Order of two Bloch levels at Γ in a hexagonal lattice with space group P6₃

A particle in the infinite continuum has H = −∇² + V, with

V = 0.8 C₁ + 0.6 C₂ − 0.8 C₃
C₁ = [sin x − sin y − sin(x − y)] sin z
C₂ = [sin x − sin y − sin(x − y)] cos z
C₃ = [sin(2x − y) − sin(x − 2y) − sin(x + y)] cos z

The coordinates are the phases bᵢ·r of the cell's reciprocal basis, so ∇² = ∂x² + ∂x∂y + ∂y² + 1.5∂z², with energies in units of ħ²b₁²/2m. Reciprocal vectors G = (h, j, l) have integer entries, and |G|² = h² + hj + j² + 1.5l².

At Bloch vector k = (0, 0, 0), sector A is odd under (x, y, z) → (y, −x + y, z + π). Sector B is even under (y, −x + y, z + π). Bound their lowest levels, E_A and E_B, and Δ = E_B − E_A.

Bounds are rounded outwards (lower ones down, upper ones up), and each term in a sum's upper bound is rounded up. Percentages and bounds on Δ come from the printed numbers.

Term by term V ≥ −(0.8×3 + 0.6×3 + 0.8×3) = −6.6, and subdividing the cell proves V ≥ v = −2.6.

Sector A has symmetrized waves of kinetic energy 1, 1.5, 1.5, …, of which eleven are needed.

function | kinetic energy t | mean square
f₁ = sin x − sin y − sin(x − y) | 1 | 3/2
f₂ = cos z | 1.5 | 1/2
f₃ = sin z | 1.5 | 1/2
f₄ = [cos x + cos y + cos(x − y)] cos z | 2.5 | 3/4
f₅ = [cos x + cos y + cos(x − y)] sin z | 2.5 | 3/4
f₆ = [cos(2x − y) + cos(x − 2y) + cos(x + y)] cos z | 4.5 | 3/4
f₇ = [cos(2x − y) + cos(x − 2y) + cos(x + y)] sin z | 4.5 | 3/4
f₈ = [cos 2x + cos 2y + cos(2x − 2y)] cos z | 5.5 | 3/4
f₉ = [cos 2x + cos 2y + cos(2x − 2y)] sin z | 5.5 | 3/4
f₁₀ = [cos(3x − y) + cos(2x − 3y) + cos(x + 2y)] cos z | 8.5 | 3/4
f₁₁ = [cos(3x − 2y) + cos(2x + y) + cos(x − 3y)] cos z | 8.5 | 3/4

C₁f₁ = (3/2) f₃ − f₅ + f₇ − (1/2) f₉
C₂f₁ = (3/2) f₂ − f₄ + f₆ − (1/2) f₈
C₃f₁ = −(1/2) f₁₀ + (1/2) f₁₁
Vf₁ = 0.9 f₂ + 1.2 f₃ − 0.6 f₄ − 0.8 f₅ + 0.6 f₆ + 0.8 f₇ − 0.3 f₈ − 0.4 f₉ + 0.4 f₁₀ − 0.4 f₁₁

So f₁ has energy θ = 1, and squared couplings (after normalization) w₂ = 0.9²/3 = 0.27, w₃ = 1.2²/3 = 0.48, w₄ = 0.6²/2 = 0.18, w₅ = 0.8²/2 = 0.32, w₆ = 0.6²/2 = 0.18, w₇ = 0.8²/2 = 0.32, w₈ = 0.3²/2 = 0.045, w₉ = 0.4²/2 = 0.08, w₁₀ = 0.4²/2 = 0.08 and w₁₁ = 0.4²/2 = 0.08. W = V − v is nonnegative with mean 2.6 in f₁, so Cauchy–Schwarz gives W ≥ |Wf₁⟩⟨Wf₁|/⟨f₁, Wf₁⟩ (Aronszajn). This rank-one term lifts the lowest level of −∇² + v from −1.6 to at least E, for any E between that and the next level, −1.1, at which Σ w/(t + v − E) ≤ 2.6²/(E + 1.6) − 2.6. At E = −1.17 the left side is 0.75/0.07 + 0.5/1.07 + 0.5/3.07 + 0.125/4.07 + 0.16/7.07 ≤ 10.715 + 0.468 + 0.163 + 0.031 + 0.023 = 11.400 and the right is at least 13.12, so E_A ≥ −1.17. V averages 0 in f₃, so f₁ + u f₃ has energy (1 + 0.8 u + 0.5 u²)/(1 + (1/3) u²), and u = −1.2 gives E_A ≤ 0.52.

Sector B starts at t = 0, 1, 2.5, …, of which four are needed.

function | t | mean square
g₁ = 1 | 0 | 1
g₂ = [sin x − sin y − sin(x − y)] sin z | 2.5 | 3/4
g₃ = [sin x − sin y − sin(x − y)] cos z | 2.5 | 3/4
g₄ = [sin(2x − y) − sin(x − 2y) − sin(x + y)] cos z | 4.5 | 3/4

C₁g₁ = g₂
C₂g₁ = g₃
C₃g₁ = g₄
Vg₁ = 0.8 g₂ + 0.6 g₃ − 0.8 g₄

Here θ = 0, and w₂ = 0.8²×(3/4) = 0.48, w₃ = 0.6²×(3/4) = 0.27 and w₄ = 0.8²×(3/4) = 0.48. Now W has mean 2.6, and E = −1.61 lies between −2.6 and −1.6. The sum is 0.75/1.51 + 0.48/3.51 ≤ 0.497 + 0.137 = 0.634, against 2.6²/0.99 − 2.6 ≥ 4.228, so E_B ≥ −1.61. V averages 0 in g₂, so g₁ + u g₂ has energy (1.2 u + 1.875 u²)/(1 + 0.75 u²), and u = −0.3 gives E_B ≤ −0.17.

So far −2.13 ≤ Δ ≤ 1, which leaves the order open. Now let P project on a sector's n functions of least kinetic energy, listed above or not. Ritz's upper bound ignores the rest. Schur's lower bound keeps the couplings to them, but lowers V to −2.6 among them. Aronszajn's lowers W = V + 2.6 ≥ 0 to WP(PWP)⁻¹PW, and also bounds the second level, which Temple's inequality needs.

sector | n | Ritz (upper) | Schur | Aronszajn | Temple | (upper − best lower)/splitting | time
A | 1 | 1.00 | −1.49 | −1.17 | no bound | 474% | 4 ms
A | 3 | 0.35 | −0.63 | −0.43 | no bound | 170% | 4 ms
A | 7 | 0.19 | −0.10 | −0.04 | −0.69 | 50% | 4 ms
A | 19 | 0.041 | 0.028 | 0.029 | −0.037 | 2.6% | 6 ms
A | 43 | 0.03224 | 0.03176 | 0.03178 | 0.02616 | 0.10% | 10 ms
A | 100 | 0.03183378 | 0.03183281 | 0.03183282 | 0.03181034 | 0.00021% | 27 ms
B | 1 | 0.00 | −1.61 | −1.61 | no bound | 352% | 4 ms
B | 4 | −0.30 | −0.58 | −0.53 | −1.18 | 50% | 4 ms
B | 10 | −0.405 | −0.437 | −0.433 | −0.549 | 6.1% | 5 ms
B | 23 | −0.4230 | −0.4264 | −0.4263 | −0.4529 | 0.72% | 6 ms
B | 51 | −0.425672 | −0.425738 | −0.425737 | −0.426669 | 0.014% | 11 ms
B | 113 | −0.42572965 | −0.42573001 | −0.42573001 | −0.42573897 | 7.9×10⁻⁵% | 26 ms

Hence −0.45756379 ≤ Δ ≤ −0.45756247, and B is lower. Among all the levels at this k (uncertified), E_A is band 2 and E_B is band 1.

First-order perturbation theory gives Δ = −1. Second order gives 1 − 0.75/0.5 − 0.5/1.5 − 0.5/3.5 − 0.125/4.5 − 0.16/7.5 ≈ −1.0253 for A, which is provably too low, by about 231% of |Δ|. For B it gives 0 − 0.75/2.5 − 0.48/4.5 ≈ −0.4067, which is provably too high, by about 4.2% of |Δ|.

Against E_B ≈ −0.4257, at n = 10 the Ritz value, −0.4055, is 0.0202 too high and the Schur bound, −0.4362, is 0.0105 too low. The omitted part of the state has mean kinetic energy 7.5 and mean potential −0.2 (uncertified), where the bound assumes −2.6. Giving every omitted function the least of their kinetic energies, 6, makes the Schur bound −0.4504, which multiplies its error by 2.4. Using the floor −6.6 instead makes the Schur bound −0.8753, which multiplies its error by 43.